The critical coupling of a confined well on the line

(a) A particle on the line is kept in |x| < 1, with ∂ψ/∂n = −ψ at |x| = 1. It has H = p² − λv, with ħ = 1 and v = |x|(1 − |x|). Enclose the coupling λ₁ above which it has a negative level.
(b) Enclose the coupling λ₁ above which it has a negative level among odd states. The rest is as in (a).

Bounds are rounded outwards (lower ones down, upper ones up), and β is rounded up. Gaps and percentages come from the rounded numbers as printed.

(a) The lowest state f is even, so work on 0 < x < 1. The wall sets f′(1) = −f(1). Let G invert f ↦ −f″; here Gxⁿ = (n + 3 − xⁿ⁺²)/((n + 1)(n + 2)). Then 1/λ₁ is the top eigenvalue of the positive Birman–Schwinger operator K = Gv. The trace of K is (Gv)(0) = 2/3 − 5/12 = 1/4, so λ₁ ≥ 4.

For f > 0 and g = Kf, −g″ = vf, so Barta's inequality and the Rayleigh quotient of g give inf f/g ≤ λ₁ ≤ ∫vfg/∫vg². Integrals use ∫xⁿ = 1/(n + 1) with the weight.

With f = 1, vf = x − x² and g = (1/12)h, where h = 3 − 2x³ + x⁴.
  (3 − 2x³ + x⁴)(f/g − 4) = 8x³ − 4x⁴ = x³(8 − 4x) ≥ 0
  ∫vfh = 3/2 − 1 − 2/5 + 1/2 − 1/7 = 16/35
  ∫vh² = 9/2 − 3 − 12/5 + 3 − 6/7 + 1/2 − 8/9 + 1/2 − 1/11 = 8753/6930
So λ₁ ≥ 4 and λ₁ ≤ 12·(16/35)/(8753/6930) = 38016/8753 < 4.3432.

By the trace, K's other eigenvalues are at most 1/4 − 8753/38016 ≤ 0.02 = β. This f has ∫vf² = 1/2 − 1/3 = 1/6, and Temple's inequality for K gives λ₁ ≥ (∫vfg − β∫vf²)/(∫vg² − β∫vfg) = (4/105 − 0.02·(1/6))/(8753/997920 − 0.02·(4/105)) > 4.3401.

So 4.3401 ≤ λ₁ ≤ 4.3432, a gap of 0.071% of λ₁ itself. Numerically (uncertified) λ₁ ≈ 4.34184. On the same scale the lower bounds 4.0000, 4.0000 and 4.3401 miss it by 7.9%, 7.9% and 0.040%, and the upper by 0.031%.

(b) Writing ψ = xf(|x|) makes f a radial function in 3 dimensions, with ∇²f = f″ + 2f′/x and weight x². Below, x stands for |x|. The wall sets f′(1) = −2f(1). Let G invert f ↦ −∇²f; here Gxⁿ = ((n + 4)/2 − xⁿ⁺²)/((n + 2)(n + 3)). The trace of K is (Gv)(0) = 5/24 − 3/20 = 7/120, so λ₁ ≥ 120/7 > 17.14.

For f > 0 and g = Kf, −∇²g = vf, so Barta's inequality and the Rayleigh quotient of g give inf f/g ≤ λ₁ ≤ ∫vfg/∫vg². Integrals use ∫xⁿ = 1/(n + 3) with the weight.

With f = 1, vf = x − x² and g = (1/120)h, where h = 7 − 10x³ + 6x⁴.
  (7 − 10x³ + 6x⁴)(f/g − 120/7) = 1200x³/7 − 720x⁴/7 = x³(1200/7 − 720x/7) ≥ 0
  ∫vfh = 7/4 − 7/5 − 10/7 + 2 − 2/3 = 107/420
  ∫vh² = 49/4 − 49/5 − 20 + 28 − 28/3 + 10 − 20 + 13 − 36/13 = 1051/780
So λ₁ ≥ 120/7 > 17.14 and λ₁ ≤ 120·(107/420)/(1051/780) = 166920/7357 < 22.69.

By the trace, K's other eigenvalues are at most 7/120 − 7357/166920 ≤ 0.015 = β. This f has ∫vf² = 1/4 − 1/5 = 1/20, and Temple's inequality for K gives λ₁ ≥ (∫vfg − β∫vf²)/(∫vg² − β∫vfg) = (107/50400 − 0.015·(1/20))/(1051/11232000 − 0.015·(107/50400)) > 22.24.

So 22.24 ≤ λ₁ ≤ 22.69, a gap of 2.0% of λ₁ itself. Numerically (uncertified) λ₁ ≈ 22.569. On the same scale the lower bounds 17.14, 17.14 and 22.24 miss it by 24%, 24% and 1.5%, and the upper by 0.54%.